H₅⁴⁺ as an irregular cluster: a lower bound from the local energy, built term by term

An electron moves around these fixed nuclei, with positions (x, y, z) in bohr:
  1: charge 1 at (0.1, 0.6, 0.8)
  2: charge 1 at (1.9, 0.5, −0.1)
  3: charge 1 at (−0.7, 0.3, −1.2)
  4: charge 1 at (−1.6, 0.1, 0.4)
  5: charge 1 at (0.3, −1.5, 0.1)
E is the ground-state energy. In atomic units, without the constant repulsion between the nuclei, H = −∇²/2 + V, where V is the sum over the nuclei of −(charge)/(distance from the nucleus). Write Δ for ∇².
A variational calculation with many Gaussians gives E ≈ −2.6547 (computed). The task is to prove a lower bound without a basis set.

Terms that are alike share a coefficient, and are written as sums:
  Σ is over all the nuclei
  Σ_A is over nucleus 1
  Σ_B is over nucleus 2
  Σ_C is over nucleus 3
  Σ_D is over nucleus 4
  Σ_F is over nucleus 5
  Σ_K is over the pair (1, 4), 1.8 apart
  Σ_L is over the pair (3, 4), 1.8 apart
  Σ_N is over the pair (1, 3), 2.2 apart
  Σ_O is over the pair (1, 5), 2.2 apart
  Σ_P is over the pair (3, 5), 2.4 apart
  Σ_U is over the triple (1, 4, 5)
Inside a sum, a, b and d are the electron's distances from the first, second and third nucleus. So |∇a| = 1 and Δa = 2/a, and c = ∇a·∇b is the cosine of the angle between the directions to the two nuclei. Also r² = x² + y² + z².

The local energy of φ = exp(−S) is
  W = Hφ/φ = V + ΔS/2 − |∇S|²/2.
For any state ψ, integration by parts gives ⟨ψ|H − W|ψ⟩ = ∫|∇ψ − ψ∇φ/φ|²/2 ≥ 0, so E ≥ inf W (Barta's inequality). Here S must be finite inside the region. It may have cusps, but no kink across a surface, which would add a delta function to W. W is concave in the coefficients of S, so optimizing them is a convex problem with one constraint for each configuration, and only a few constraints are active. Adding a multiple of f to S changes W at the rate Δf/2 − ∇S·∇f. It can raise the best bound by at most its coefficient times the sum of these rates, weighted by the active constraints' Lagrange multipliers. Limits are for ε → 0⁺. Where W diverges, the constraint is that its leading coefficient is not negative, and the rates are those of that coefficient. The rates use the printed coefficients. Multipliers and optimized values are only computed. The multipliers add up to 1, apart from those where W diverges, and negligible ones are left out. “Proved” means that W ≥ the bound was verified for all configurations by interval arithmetic on boxes, with 1/r as a coordinate far away, and with each pole bounded through its coefficient. Proved bounds are rounded down, and the gaps and their percentages come from the bounds and E as printed.

Start with S = α Σ_A(a) + β Σ_B(a) + γ Σ_C(a) + δ Σ_D(a) + η Σ_F(a), a product of orbitals on all the nuclei. W's poles at the nuclei must not be negative, so α ≥ 1, β ≥ 1, γ ≥ 1, δ ≥ 1 and η ≥ 1. But far away all the ∇a are parallel, so |∇S|² tends to at least 25, and the best bound is only −25/2. S needs each cusp only near its own nucleus.

Each new term comes from a scan of simple ones, with additive constants sized from the variational calculation. Every candidate in turn is added, with all the coefficients roughly optimized, and one is picked by how close its bound comes to the computed E, with a penalty for a long formula. The other candidates shown are sampled afterwards, favouring those that gain, but leaving out any that beat it or nearly tie. Pairs of the candidates shown are tried too, though some may be skipped. A pair is kept only if it looks clearly better than those tried that include the term picked and have no tiny coefficient. The search also tries dropping a term that it added earlier, or changing any additive constant in it. These tries are reported only when they are adopted.

Round 1. About 400 candidates are tried for a term ζf, including these:
  f = ln(Σ(exp(−a))), for which, with m for the sum, ∇m = Σ((−exp(−a))∇a), Δm = Σ((1 − 2/a) exp(−a)) and Δf = Δm/m − |∇m|²/m².
  f = Σ_L(ln(5 + (a − b)²)), Δf = Σ_L(4(a − b)/(a(5 + (a − b)²)) − 4(a − b)/(b(5 + (a − b)²)) + 4(1 − c)/(5 + (a − b)²) + 8(a − b)²(c − 1)/(5 + (a − b)²)²).
  f = Σ_P(ln(a² + b²)), Δf = Σ_P(12/(a² + b²) − 4a²/(a² + b²)² − 4b²/(a² + b²)² − 8abc/(a² + b²)²).
  f = Σ_K(1/(a² + b²)), Δf = Σ_K(−12/(a² + b²)² + 8a²/(a² + b²)³ + 8b²/(a² + b²)³ + 16abc/(a² + b²)³).
With all the coefficients optimized again:
  f | best ζ | bound
  ln(Σ(exp(−a))) | −1.3 | −2.76
  Σ_L(ln(5 + (a − b)²)) | −1.7 | −6.96
  Σ_P(ln(a² + b²)) | no gain (meaning under about 1% of what is left to gain)
  Σ_K(1/(a² + b²)) | no gain
Keep ln(Σ(exp(−a))), so that S = α Σ_A(a) + β Σ_B(a) + γ Σ_C(a) + δ Σ_D(a) + η Σ_F(a) + ζ ln(Σ(exp(−a))).
With ζ = −1.35, η = 0.08, δ = 0.1, γ = 0.1, β = 0.06 and α = 0.21, E ≥ −2.767 is proved, which leaves a gap of 0.11 to the computed E.
At the optimum, the active constraints are:
  (1) (0.08, −0.08, −0.16), 1.2 from nucleus 1: multiplier 0.52
  (2) (0.28, 0.82, 1.31), 0.58 from nucleus 1: multiplier 0.27
  (3) (−1.99, 0.05, 0.37), 0.39 from nucleus 4: multiplier 0.16
  (4) (−0.9, 0.3, −1.6), 0.45 from nucleus 3: multiplier 0.05

Round 2. About 350 candidates are tried for a term κf, including these:
  f = ln(Σ(1/(0.5 + a))), for which, with m for the sum, ∇m = Σ((−1/(0.5 + a)²)∇a), Δm = Σ(2/(0.5 + a)³ − 2/(a(0.5 + a)²)) and Δf = Δm/m − |∇m|²/m².
  f = Σ_O(ln(1 + (a − b)²)), Δf = Σ_O(4(a − b)/(a(1 + (a − b)²)) − 4(a − b)/(b(1 + (a − b)²)) + 4(1 − c)/(1 + (a − b)²) + 8(a − b)²(c − 1)/(1 + (a − b)²)²).
  f = ln(Σ(1/(2 + a))), for which, with m for the sum, ∇m = Σ((−1/(2 + a)²)∇a), Δm = Σ(2/(2 + a)³ − 2/(a(2 + a)²)) and Δf = Δm/m − |∇m|²/m².
  f = Σ_O(ln(5 + (a − b)²)), Δf = Σ_O(4(a − b)/(a(5 + (a − b)²)) − 4(a − b)/(b(5 + (a − b)²)) + 4(1 − c)/(5 + (a − b)²) + 8(a − b)²(c − 1)/(5 + (a − b)²)²).
  f = ln(Σ(1/(5 + a)⁴)), for which, with m for the sum, ∇m = Σ((−4/(5 + a)⁵)∇a), Δm = Σ(20/(5 + a)⁶ − 8/(a(5 + a)⁵)) and Δf = Δm/m − |∇m|²/m².
With all the coefficients optimized again:
  f | rates at (1), (2), (3), (4) | weighted sum | best κ | bound
  ln(Σ(1/(0.5 + a))) | −0.054, 0.41, 0.19, 0.32 | 0.13 | 0.061 | −2.754
  Σ_O(ln(1 + (a − b)²)) | 2.4, −0.83, 0.49, 0.74 | 1.1 | 0.010 | −2.756
  ln(Σ(1/(2 + a))) | −0.094, 0.16, 0.10, 0.14 | 0.017 | 1.1 | −2.743
  Σ_O(ln(5 + (a − b)²)) | 0.58, −0.43, 0.17, 0.15 | 0.22 | 0.039 | −2.757
  ln(Σ(1/(5 + a)⁴)) | −0.146, 0.304, 0.0696, 0.191 | 0.027 | 0.68 | −2.746
Keep ln(Σ(1/(2 + a))), so that S = α Σ_A(a) + β Σ_B(a) + γ Σ_C(a) + δ Σ_D(a) + η Σ_F(a) + ζ ln(Σ(exp(−a))) + κ ln(Σ(1/(2 + a))).
With κ = 1.1, ζ = −1.5, η = 0.11, δ = 0.15, γ = 0.135, β = 0.1 and α = 0.24, E ≥ −2.747 is proved, which leaves a gap of 0.092.
At the optimum, the active constraints with the largest multipliers, apart from those where W diverges, are:
  (1) (0.32, 0.87, 1.48), 0.76 from nucleus 1: multiplier 0.43
  (2) (−0.3, −0.2, −0.1), 1.3 from nuclei 1 and 3: multiplier 0.31
  (3) (0.05, −0.09, −0.17), 1.2 from nucleus 1: multiplier 0.2
  (4) (−0.85, 0.3, −1.47), 0.31 from nucleus 3: multiplier 0.04

Round 3. About 350 candidates are tried for a term νf, including these:
  f = Σ_P(1/(a² + b²)), Δf = Σ_P(−12/(a² + b²)² + 8a²/(a² + b²)³ + 8b²/(a² + b²)³ + 16abc/(a² + b²)³).
  f = ln(Σ_A(exp(−a)) + 2 Σ_B(exp(−a)) + Σ_C(exp(−a)) + Σ_D(exp(−a)) + Σ_F(exp(−a))).
  f = ln(Σ_A(exp(−2a)) + Σ_B(exp(−2a)) + Σ_C(exp(−2a)) + 0.7 Σ_D(exp(−2a)) + Σ_F(exp(−2a))).
  f = ln(0.5 Σ_A(exp(−1.2a)) + Σ_B(exp(−1.2a)) + Σ_C(exp(−1.2a)) + Σ_D(exp(−1.2a)) + Σ_F(exp(−1.2a))).
  f = Σ_O(b/(1 + a)), Δf = Σ_O(2/(b(1 + a)) − 2b/(a(1 + a)²) − 2c/(1 + a)² + 2b/(1 + a)³).
  f = ln(Σ_A(exp(−2a)) + Σ_B(exp(−2a)) + Σ_C(exp(−2a)) + 1.5 Σ_D(exp(−2a)) + Σ_F(exp(−2a))).
With all the coefficients optimized again:
  f | best ν | bound
  Σ_P(1/(a² + b²)) | −0.14 | −2.736
  ln(Σ_A(exp(−a)) + 2 Σ_B(exp(−a)) + Σ_C(exp(−a)) + Σ_D(exp(−a)) + Σ_F(exp(−a))) | 0.78 | −2.732
  ln(Σ_A(exp(−2a)) + Σ_B(exp(−2a)) + Σ_C(exp(−2a)) + 0.7 Σ_D(exp(−2a)) + Σ_F(exp(−2a))) | 0.063 | −2.738
  ln(0.5 Σ_A(exp(−1.2a)) + Σ_B(exp(−1.2a)) + Σ_C(exp(−1.2a)) + Σ_D(exp(−1.2a)) + Σ_F(exp(−1.2a))) | 0.69 | −2.723
  Σ_O(b/(1 + a)) | 0.021 | −2.739
  ln(Σ_A(exp(−2a)) + Σ_B(exp(−2a)) + Σ_C(exp(−2a)) + 1.5 Σ_D(exp(−2a)) + Σ_F(exp(−2a))) | 0.063 | −2.737
Keep ln(0.5 Σ_A(exp(−1.2a)) + Σ_B(exp(−1.2a)) + Σ_C(exp(−1.2a)) + Σ_D(exp(−1.2a)) + Σ_F(exp(−1.2a))), so that S = α Σ_A(a) + β Σ_B(a) + γ Σ_C(a) + δ Σ_D(a) + η Σ_F(a) + ζ ln(Σ(exp(−a))) + κ ln(Σ(1/(2 + a))) + ν ln(0.5 Σ_A(exp(−1.2a)) + Σ_B(exp(−1.2a)) + Σ_C(exp(−1.2a)) + Σ_D(exp(−1.2a)) + Σ_F(exp(−1.2a))).
With ν = 0.7, κ = 1.3, ζ = −2.5, η = 0.11, δ = 0.17, γ = 0.15, β = 0.1 and α = 0.096, E ≥ −2.726 is proved, which leaves a gap of 0.071.
At the optimum, the active constraints are:
  (1) (−0.03, −0.06, −0.14), 1.2 from nucleus 1: multiplier 0.5
  (2) (0.5, 0.7, 1.5), 0.81 from nucleus 1: multiplier 0.25
  (3) (−1.86, 0.35, 0.86), 0.58 from nucleus 4: multiplier 0.21
  (4) (0.5, −0.4, 1.2), 1.1 from nucleus 1: multiplier 0.04
  (5) (ε − 0.7, 0.3, −1.2), on nucleus 3: εW → γ − 0.705ζ − 0.175κ − 0.973ν − 1 (to three digits), multiplier 0.19
  (6) (ε − 1.6, 0.1, 0.4), on nucleus 4: εW → δ − 0.699ζ − 0.176κ − 0.976ν − 1 (to three digits), multiplier 0.083

Round 4. About 340 candidates are tried for a term τf, including these:
  f = Σ_L((a − b)²), Δf = Σ_L(12 − 4a/b − 4b/a − 4c).
  f = Σ_F(ln(1 + a²)), Δf = Σ_F(6/(1 + a²) − 4a²/(1 + a²)²).
  f = ln(Σ_A(exp(−2a)) + 2 Σ_B(exp(−2a)) + Σ_C(exp(−2a)) + Σ_D(exp(−2a)) + Σ_F(exp(−2a))).
  f = y²/(1 + r²), Δf = 2/(1 + r²) − 14y²/(1 + r²)² + 8r²y²/(1 + r²)³.
  f = ln(Σ_A(exp(−2a)) + Σ_B(exp(−2a)) + Σ_C(exp(−2a)) + Σ_D(exp(−2a)) + 1.5 Σ_F(exp(−2a))).
With all the coefficients optimized again:
  f | rates at (1), (2), (3), (4), (5), (6) | weighted sum | best τ | bound
  Σ_L((a − b)²) | 1.1, 0.0036, −4.2, 0.15, −3.7, −3.7 | −1.3 | −0.0040 | −2.719
  Σ_F(ln(1 + a²)) | 0.68, −0.63, −0.77, 0.14, 0, 0 | 0.026 | no gain
  ln(Σ_A(exp(−2a)) + 2 Σ_B(exp(−2a)) + Σ_C(exp(−2a)) + Σ_D(exp(−2a)) + Σ_F(exp(−2a))) | 0.61, 1.2, 0.11, 1.4, −1.9, −1.9 | 0.17 | 0.073 | −2.712
  y²/(1 + r²) | 0.93, 0.16, 0.14, 0.16, 0, 0 | 0.54 | 0.0088 | −2.720
  ln(Σ_A(exp(−2a)) + Σ_B(exp(−2a)) + Σ_C(exp(−2a)) + Σ_D(exp(−2a)) + 1.5 Σ_F(exp(−2a))) | 0.60, 1.1, 0.12, 1.4, −1.9, −1.9 | 0.14 | 0.073 | −2.714
Keep ln(Σ_A(exp(−2a)) + 2 Σ_B(exp(−2a)) + Σ_C(exp(−2a)) + Σ_D(exp(−2a)) + Σ_F(exp(−2a))), so that S = α Σ_A(a) + β Σ_B(a) + γ Σ_C(a) + δ Σ_D(a) + η Σ_F(a) + ζ ln(Σ(exp(−a))) + κ ln(Σ(1/(2 + a))) + ν ln(0.5 Σ_A(exp(−1.2a)) + Σ_B(exp(−1.2a)) + Σ_C(exp(−1.2a)) + Σ_D(exp(−1.2a)) + Σ_F(exp(−1.2a))) + τ ln(Σ_A(exp(−2a)) + 2 Σ_B(exp(−2a)) + Σ_C(exp(−2a)) + Σ_D(exp(−2a)) + Σ_F(exp(−2a))).
With τ = 0.07, ν = 0.6, κ = 1.3, ζ = −2.59, η = 0.096, δ = 0.137, γ = 0.118, β = 0.08 and α = 0.11, E ≥ −2.714 is proved, which leaves a gap of 0.059.
At the optimum, the active constraints with the largest multipliers, apart from those where W diverges, are:
  (1) (0.3, 0.3, 1.6), 0.88 from nucleus 1: multiplier 0.45
  (2) (−0.06, −0.04, −0.11), 1.1 from nucleus 1: multiplier 0.22
  (3) (−0.27, 0.13, −0.59), 0.77 from nucleus 3: multiplier 0.21
  (4) (−1.73, 0.45, 0.77), 0.53 from nucleus 4: multiplier 0.06

Round 5. About 340 candidates are tried for a term ξf, including these:
  f = Σ_A(ln(5 + a²)), Δf = Σ_A(6/(5 + a²) − 4a²/(5 + a²)²).
  f = Σ_L(1/(5 + ab)), Δf = Σ_L(−2a/(b(5 + ab)²) − 2b/(a(5 + ab)²) − 2c/(5 + ab)² + 2a²/(5 + ab)³ + 2b²/(5 + ab)³ + 4abc/(5 + ab)³).
  f = Σ_N((a − b)³), Δf = Σ_N(−6a²/b + 30a + 6b²/a − 30b − 12ac + 12bc).
  f = ln(Σ_A(exp(−1.2a)) + Σ_B(exp(−1.2a)) + Σ_C(exp(−1.2a)) + Σ_D(exp(−1.2a)) + 0.5 Σ_F(exp(−1.2a))).
  f = Σ_O(1/(a² + b²)), Δf = Σ_O(−12/(a² + b²)² + 8a²/(a² + b²)³ + 8b²/(a² + b²)³ + 16abc/(a² + b²)³).
  f = Σ_U(abd/(a + b + d)²).
With all the coefficients optimized again:
  f | best ξ | bound
  Σ_A(ln(5 + a²)) | 0.11 | −2.704
  Σ_L(1/(5 + ab)) | −0.92 | −2.703
  Σ_N((a − b)³) | 0.00048 | −2.711
  ln(Σ_A(exp(−1.2a)) + Σ_B(exp(−1.2a)) + Σ_C(exp(−1.2a)) + Σ_D(exp(−1.2a)) + 0.5 Σ_F(exp(−1.2a))) | −0.28 | −2.705
  Σ_O(1/(a² + b²)) | no gain
  Σ_U(abd/(a + b + d)²) | −0.11 | −2.711
Keep Σ_L(1/(5 + ab)), so that S = α Σ_A(a) + β Σ_B(a) + γ Σ_C(a) + δ Σ_D(a) + η Σ_F(a) + ζ ln(Σ(exp(−a))) + κ ln(Σ(1/(2 + a))) + ν ln(0.5 Σ_A(exp(−1.2a)) + Σ_B(exp(−1.2a)) + Σ_C(exp(−1.2a)) + Σ_D(exp(−1.2a)) + Σ_F(exp(−1.2a))) + τ ln(Σ_A(exp(−2a)) + 2 Σ_B(exp(−2a)) + Σ_C(exp(−2a)) + Σ_D(exp(−2a)) + Σ_F(exp(−2a))) + ξ Σ_L(1/(5 + ab)).
With ξ = −0.9, τ = 0.1, ν = 0.5, κ = 1.6, ζ = −2.55, η = 0.103, δ = 0.11, γ = 0.103, β = 0.08 and α = 0.14, E ≥ −2.705 is proved, which leaves a gap of 0.050.

In all, S = 0.14 Σ_A(a) + 0.08 Σ_B(a) + 0.103 Σ_C(a) + 0.11 Σ_D(a) + 0.103 Σ_F(a) − 2.55 ln(Σ(exp(−a))) + 1.6 ln(Σ(1/(2 + a))) + 0.5 ln(0.5 Σ_A(exp(−1.2a)) + Σ_B(exp(−1.2a)) + Σ_C(exp(−1.2a)) + Σ_D(exp(−1.2a)) + Σ_F(exp(−1.2a))) + 0.1 ln(Σ_A(exp(−2a)) + 2 Σ_B(exp(−2a)) + Σ_C(exp(−2a)) + Σ_D(exp(−2a)) + Σ_F(exp(−2a))) − 0.9 Σ_L(1/(5 + ab))
gives E ≥ −2.705. The gap is 1.9% of the binding energy, −E.